Nucleation of superconductivity at a surface in a stepped magnetic field

The linearized Ginzburg–Landau operator H = −∂²/∂x² + (−i∂/∂y − A(x))² + V(x) acts in the continuum half-plane, with ∂ψ/∂x = 0 at x = 0. The field B = A′ is 0.5 for 0 < x < 0.5 and 1 for x > 0.5, and A(0) = 0. V is −0.5 for 0 < x < 0.5, and otherwise 0. Enclose E, the bottom of the spectrum.

Bounds are rounded outwards (lower ones down, upper ones up), and the least values of G and the parabolas' minima are rounded down. Gaps come from the printed numbers.

Here A = ½x and x − 0.25 in turn. For ψ = e^(iky)f(x), the potential for f is (A − k)² + V, with lowest level E(k).

From above, take f = 55 − 12x − 4x² on 0 < x < 2.5, and 0 elsewhere.
x | ∫f² | ∫f′² | ∫Af² | ∫A²f²
0 to 0.5 | 40103/30 | 296/3 | 38297/240 | 87221/3360
0.5 to 2.5 | 27136/15 | 3584/3 | 21632/15 | 151904/105
The best k is ⟨A⟩ ≈ 0.50915, with energy 0.4111 + 0.4681 − 0.2592 − 0.2125 (the last from V), so E ≤ 0.408.

At k = 0.5, for any continuous F, expanding ∫(f′ + Ff)² ≥ 0 bounds E(k) by the least of G = F′ − F² + (A − 0.5)² + V.
x | F | G | least
0 to 0.25 | 0.64x | 0.39 − 0.5x − 0.1596x² | 0.255
0.25 to 0.5 | −0.05 + 0.84x | 0.5875 − 0.416x − 0.4556x² | 0.265
0.5 to 0.75 | 0.11 + 0.52x | 1.0704 − 1.6144x + 0.7296x² | 0.270
0.75 to 1 | 0.02 + 0.64x | 1.2021 − 1.5256x + 0.5904x² | 0.266
1 to 1.25 | −0.06 + 0.72x | 1.2789 − 1.4136x + 0.4816x² | 0.264
1.25 to 1.5 | −0.11 + 0.76x | 1.3104 − 1.3328x + 0.4224x² | 0.261
1.5 to 1.75 | −0.11 + 0.76x | 1.3104 − 1.3328x + 0.4224x² | 0.259
1.75 to 2 | −0.11 + 0.76x | 1.3104 − 1.3328x + 0.4224x² | 0.271
above 2 | −0.39 + 0.9x | 1.3104 − 0.798x + 0.19x² | 0.472
The boundary term has the right sign, as F(0) = 0 ≥ 0, so E(0.5) ≥ 0.255, against an uncertified estimate of 0.333.

Outside −2.5 ≤ k ≤ 2.75, |A − k| ≥ 2.5 for 0 ≤ x ≤ 0.5. Any zero of A − k then has 2.5 magnetic lengths of uniform field on each side. Cut out with Neumann ends, that oscillator starts above 0.98|B|, and the potential is higher everywhere else, so E(k) ≥ 0.98. In between, E(k) − k² is a minimum of functions linear in k, so it's concave and lies above its chords. Fine step potentials bound E(k) at each node:
k | E(k) ≥ | parabola below E back to the last node (rounded) | its minimum
−2.5 | 8.219 | – | –
0.3 | 0.359 | k² − 0.6071k + 0.4511 | 0.359 at 0.3
0.48 | 0.333 | k² − 0.9244k + 0.5463 | 0.332 at 0.46
0.6 | 0.342 | k² − 1.0050k + 0.5850 | 0.332 at 0.50
1 | 0.496 | k² − 1.2150k + 0.7110 | 0.341 at 0.61
1.7 | 0.894 | k² − 2.1314k + 1.6274 | 0.491 at 1.07
2.75 | 0.999 | k² − 4.3500k + 5.3990 | 0.668 at 2.18
The weakest stretch, 0.48 to 0.6, gives E ≥ 0.332.

Finite elements at k = 0.488 give E ≤ 0.333415. Adding nodes where the bound is weakest, with each E(k) bounded to five places:
nodes | weakest k | lower | gap/max abs(B) | seconds
2 | 0.81 | −2.8 | 3.1 | 0.5
4 | 0.35 | 0.07 | 0.26 | 0.9
7 | 0.50 | 0.33286 | 5.6e-4 | 1
9 | 0.49 | 0.333343 | 7.2e-5 | 2
With 9 nodes, the parabolas stay above the unrounded upper bound outside [0.48, 0.5], so any minimizing k lies there.

At k = 0.488, ⟨x⟩ ≈ 0.68, ⟨(A − k)²⟩ ≈ 0.208 and E″ ≈ 1.4, and the regions hold 0.4404 and 0.5596 of the state (uncertified). The band dips at least 0.666 below the bulk Landau level 1.